Is the ground state in a magnetic field rotationally symmetric?

(a) A particle in the plane has H = −∇² − BL + B²r²/4 + v, with L its angular momentum, B = 1 and v = 2r² + 1/r. Let E(m) be its lowest energy with L = m. Without a field the ground state has m = 0. Prove or refute that it still has.
(b) As in (a), with B = 6.

Bounds are rounded outwards (lower ones down, upper ones up). Differences and percentages come from the rounded numbers as printed.

(a) For ψ = rᵐe^(imθ)f(r) with m ≥ 0, f is a radial function in 2m + 2 dimensions with V = v + B²r²/4 − mB, and E(−m) = E(m) + 2mB.

For m = 0, V = 9r²/4 + 1/r. The state ψ = e^(−a²r²/2) has ⟨rⁿ⁺²⟩/⟨rⁿ⟩ = (n + 2)/(2a²) and ⟨r⟩ = √π/(2a), and kinetic energy a². So ⟨H⟩ = a² + 9/(4a²) + √π·a, which has a minimum near a = 1.05, and a = 1 gives E(0) ≤ 1 + 9/4 + √π = 13/4 + √π < 5.03.

For m = 1, V = 9r²/4 − 1 + 1/r. For real W(r), integrating ‖f′ + Wf‖² by parts gives H = A†A + U, with A = d/dr + W and U = V + div W − W², where div W = W′ + 3W/r (it is enough to treat f that vanish near r = 0). As A†A ≥ 0, E(1) ≥ inf U, and a number lies under U if the difference can be written with no negative term. With W = ar, U = (9/4 − a²)r² + 4a − 1 + 1/r, and inf U is largest near a = 1.40. For W = 4r/3,
  div W = 16/3 and W² = 16r²/9
  U = 17r²/36 + 13/3 + 1/r
  r(U − 23/4) = 17r³/36 − 17r/12 + 1 = (r − 1)²(17r/36 + 17/18) + 1/18 ≥ 0
so E(1) ≥ 23/4 = 5.75.

With the same W, each further unit of m adds 2W/r − B = 5/3 to U. So the bound holds for every m ≥ 1, and the claim is true here.

Uncertified, the levels for m = 0 to 2 are 4.884, 6.054 and 7.803. The proved E(1) − E(0) ≥ 5.75 − 5.03 = 0.72 is 62% of the numerical difference.

(b) For m = 1, V = 11r² − 6 + 1/r. The state f = e^(−a²r²/2) has ⟨rⁿ⁺²⟩/⟨rⁿ⟩ = (n + 4)/(2a²) and ⟨r⟩ = 3√π/(4a), and kinetic energy 2a². So ⟨H⟩ = 2a² + 22/a² − 6 + √π·a/2, which has a minimum near a = 1.77, and a = 5/3 gives E(1) ≤ 50/9 + 198/25 − 6 + 5√π/6 = 1682/225 + 5√π/6 < 8.953.

For m = 0, V = 11r² + 1/r. For real W(r), integrating ‖ψ′ + Wψ‖² by parts gives H = A†A + U, with A = d/dr + W and U = V + div W − W², where div W = W′ + W/r (it is enough to treat ψ that vanish near r = 0). As A†A ≥ 0, E(0) ≥ inf U, and a number lies under U if the difference can be written with no negative term. With W = br + a, U = (11 − b²)r² − 2abr + 2b − a² + (a + 1)/r, and inf U is largest near a = −0.420 and b = 3.32. For W = 53r/16 − 3/8,
  div W = 53/8 − 3/(8r) and W² = 2809r²/256 − 159r/64 + 9/64
  U = 7r²/256 + 159r/64 + 415/64 + 5/(8r)
  r(U − 359/40) = 7r³/256 + 159r²/64 − 797r/320 + 5/8 = (r − 1/2)²(7r/256 + 5/2) + 3r²/256 + 13r/5120 ≥ 0
so E(0) ≥ 359/40 = 8.975.

So the claim is false. Uncertified, the levels for m = 0 to 3 are 9.5566, 8.8488, 9.0992 and 9.5362. The proved E(0) − E(1) ≥ 8.975 − 8.953 = 0.022 is 3.1% of the numerical difference.